A sum of squares for the cluster model in a field on an open chain of three sites

Each site has a spin ½ with Pauli matrices X, Y, Z, and a string is a product of these. Enclose the lowest eigenvalue E₀ of
  (a) H = −3X₁Z₂ − 2Z₁X₂Z₃ − 2Z₂X₃ − Y₁ − 3Y₂ − 3Y₃
  (b) H = −X₁Z₂ − Z₁X₂Z₃ − Z₂X₃ − 2Y₁ − Y₂ − 2Y₃
  (c) H = −4X₁Z₂ − 4Z₁X₂Z₃ − 4Z₂X₃ − 3Y₁ − 3Y₂ − 3Y₃

Bounds are rounded outwards (lower ones down, upper ones up). Unless stated otherwise, percentages come from the rounded numbers as printed.

(a) Giving each term its own lowest eigenvalue, E₀ ≥ −14. The aim is to write the energy as a constant plus squares A†A, whose means cannot be negative. In A†A, two strings with real coefficients leave a cross term only if they commute, and a relative factor i reverses that. Take
  A₁ = 2 − Z₁X₂Z₃ − 2Y₁ − Z₁Y₂Y₃
    A₁² = 10 − 4Z₁X₂Z₃ − 8Y₁ − 4Z₁Y₂Y₃ + 2Z₂X₃
  A₂ = 2 − 6Z₂X₃ − iX₁X₂ + 4iZ₂Z₃ + 2Z₁Y₂Y₃
    A₂†A₂ = 61 − 24Z₂X₃ + 8Z₁Y₂Y₃ − 12X₁Y₂X₃ − 48Y₃ − 24Z₁X₂Z₃
  A₃ = 4Z₂X₃ − Y₂ + 3iX₂X₃ − 3X₁X₃
    A₃†A₃ = 35 − 24Y₂ − 24X₁Z₂ − 6Z₂X₃ + 6X₁Y₂X₃
Let W = 2A₁² + A₂†A₂ + 2A₃†A₃, and compare it with the energy term by term:
operator | coefficient in W | in 16H
X₁Z₂ | 2·(−24) = −48 | −48
Z₁X₂Z₃ | 2·(−4) − 24 = −32 | −32
Z₂X₃ | 2·2 − 24 + 2·(−6) = −32 | −32
Y₁ | 2·(−8) = −16 | −16
Y₂ | 2·(−24) = −48 | −48
Y₃ | −48 | −48
Z₁Y₂Y₃ | 2·(−4) + 8 = 0 | 0
X₁Y₂X₃ | −12 + 2·6 = 0 | 0
1 | 2·10 + 61 + 2·35 = 151 | 0
So 16H = W − 151. As ⟨W⟩ ≥ 0, E₀ ≥ −151/16 = −9.4375.

For an upper bound, take the state (unnormalized, with Z = 1 on ↑):
  7|↑↑↑⟩ + (4 + 5i)|↑↑↓⟩ + (5 + 5i)|↑↓↑⟩ + (−6 + i)|↑↓↓⟩ + (4 + 3i)|↓↑↑⟩ + (1 + 3i)|↓↑↓⟩ + (−5 − i)|↓↓↑⟩ + (3 − 2i)|↓↓↓⟩ on sites 1, 2 and 3, with ⟨Y₁⟩ = 114/251, ⟨Y₂⟩ = 138/251, ⟨Y₃⟩ = 184/251, ⟨X₁Z₂⟩ = 194/251, ⟨Z₂X₃⟩ = 158/251, ⟨Z₁X₂Z₃⟩ = 148/251
This gives ⟨H⟩ = −3·(194/251) − 2·(148/251) − 2·(158/251) − 114/251 − 3·(138/251) − 3·(184/251) = −2274/251 ≤ −9.0597.

Hence −9.4375 ≤ E₀ ≤ −9.0597, a gap of 4.2% of the trial energy's depth below the spectrum's mean (at 0). Numerically (uncertified) E₀ ≈ −9.0929, so the lower bound has 91% of the slack. Of the unrounded lower bound's slack in the ground state, in shares rounded to add up, the squares in turn hold 68%, 18%, 14%.

(b) Term by term, E₀ ≥ −8. H is unchanged by the site permutation (1 3). Average the ground state over the group that this generates, and write ≃ between operators that then have equal means. Then H ≃ −2X₁Z₂ − Z₁X₂Z₃ − 4Y₁ − Y₂. Take
  A₁ = 2Z₃ + X₁X₃ − 2Y₁Y₂Z₃
    A₁² = 9 − 8Y₁Y₂ − 4Z₁Y₂Y₃ ≃ 9 − 8Y₁Y₂ − 4Y₁Y₂Z₃
  A₂ = 6 − 2X₁Z₂ − Z₁X₂Z₃ − 4Y₁ − Y₂
    A₂² = 58 − 24X₁Z₂ − 12Z₁X₂Z₃ − 48Y₁ − 12Y₂ + 4Y₁Y₂Z₃ + 8Y₁Y₂
Let W = A₁² + A₂²:
operator | in W | in 12H
X₁Z₂ | −24 | −24
Z₁X₂Z₃ | −12 | −12
Y₁ | −48 | −48
Y₂ | −12 | −12
Y₁Y₂ | −8 + 8 = 0 | 0
Y₁Y₂Z₃ | −4 + 4 = 0 | 0
1 | 9 + 58 = 67 | 0
So 12H ≃ W − 67. Thus E₀ ≥ −67/12 ≥ −5.5834.

For an upper bound, take the state:
  7|↑↑↑⟩ + (3 + 6i)|↑↑↓⟩ + (4 + 6i)|↑↓↑⟩ + (−6 + i)|↑↓↓⟩ + (3 + 6i)|↓↑↑⟩ + (−4 + 3i)|↓↑↓⟩ + (−6 + i)|↓↓↑⟩ − 5i|↓↓↓⟩ on sites 1, 2 and 3, with ⟨Y₁⟩ = ⟨Y₃⟩ = 58/63, ⟨Y₂⟩ = 8/9, ⟨X₁Z₂⟩ = ⟨Z₂X₃⟩ = 20/63, ⟨Z₁X₂Z₃⟩ = 74/315
This gives ⟨H⟩ = −20/63 − 74/315 − 20/63 − 2·(58/63) − 8/9 − 2·(58/63) = −1714/315 ≤ −5.4412.

Hence −5.5834 ≤ E₀ ≤ −5.4412, a gap of 2.6% of the trial energy's depth below the spectrum's mean (at 0). Numerically E₀ ≈ −5.4635, so the lower bound has 84% of the slack. The squares hold 56%, 44%.

(c) Term by term, E₀ ≥ −21. Average as before. Then H ≃ −8X₁Z₂ − 4Z₁X₂Z₃ − 6Y₁ − 3Y₂. Take
  A₁ = 2Z₃ + iX₃ − iX₁X₂ − 2Z₁X₂
    A₁†A₁ = 10 − 4Y₃ − 8Z₁X₂Z₃ − 2X₁X₂X₃ − 4Y₁ ≃ 10 − 8Y₁ − 8Z₁X₂Z₃ − 2X₁X₂X₃
  A₂ = 3X₂ + 2Z₃ − 8iZ₂ + 8iX₃ + iX₁X₂ − iZ₁X₂X₃
    A₂†A₂ = 143 + 12X₂Z₃ − 48Y₂ − 32Y₃ + 4Z₁X₂Y₃ − 128Z₂X₃ + 16X₁X₂X₃ − 16Z₁X₂ ≃ 143 − 4Z₁X₂ − 48Y₂ − 32Y₁ + 4Y₁X₂Z₃ − 128X₁Z₂ + 16X₁X₂X₃
Let W = 8A₁†A₁ + A₂†A₂:
operator | in W | in 16H
X₁Z₂ | −128 | −128
Z₁X₂Z₃ | 8·(−8) = −64 | −64
Y₁ | 8·(−8) − 32 = −96 | −96
Y₂ | −48 | −48
X₁X₂X₃ | 8·(−2) + 16 = 0 | 0
Z₁X₂ | −4 | 0
Y₁X₂Z₃ | 4 | 0
1 | 8·10 + 143 = 223 | 0
So 16H ≃ W − 223 + 4Z₁X₂ − 4Y₁X₂Z₃. As ⟨W⟩ ≥ 0 and no string's mean exceeds 1 in size, E₀ ≥ (−223 − 4 − 4)/16 = −231/16 = −14.4375.

For an upper bound, take the state:
  7|↑↑↑⟩ + (5 + 3i)|↑↑↓⟩ + (5 + 5i)|↑↓↑⟩ + (−6 − i)|↑↓↓⟩ + (5 + 3i)|↓↑↑⟩ + (2 + 3i)|↓↑↓⟩ + (−6 − i)|↓↓↑⟩ + (4 − i)|↓↓↓⟩ on sites 1, 2 and 3, with ⟨Y₁⟩ = ⟨Y₃⟩ = 130/271, ⟨Y₂⟩ = 94/271, ⟨X₁Z₂⟩ = ⟨Z₂X₃⟩ = 224/271, ⟨Z₁X₂Z₃⟩ = 212/271
This gives ⟨H⟩ = −4·(224/271) − 4·(212/271) − 4·(224/271) − 3·(130/271) − 3·(94/271) − 3·(130/271) = −3702/271 ≤ −13.6605.

Hence −14.4375 ≤ E₀ ≤ −13.6605, a gap of 5.7% of the trial energy's depth below the spectrum's mean (at 0). Numerically E₀ ≈ −13.7143, so the lower bound has 93% of the slack. The squares hold 15%, 15%, and the leftover terms 70%.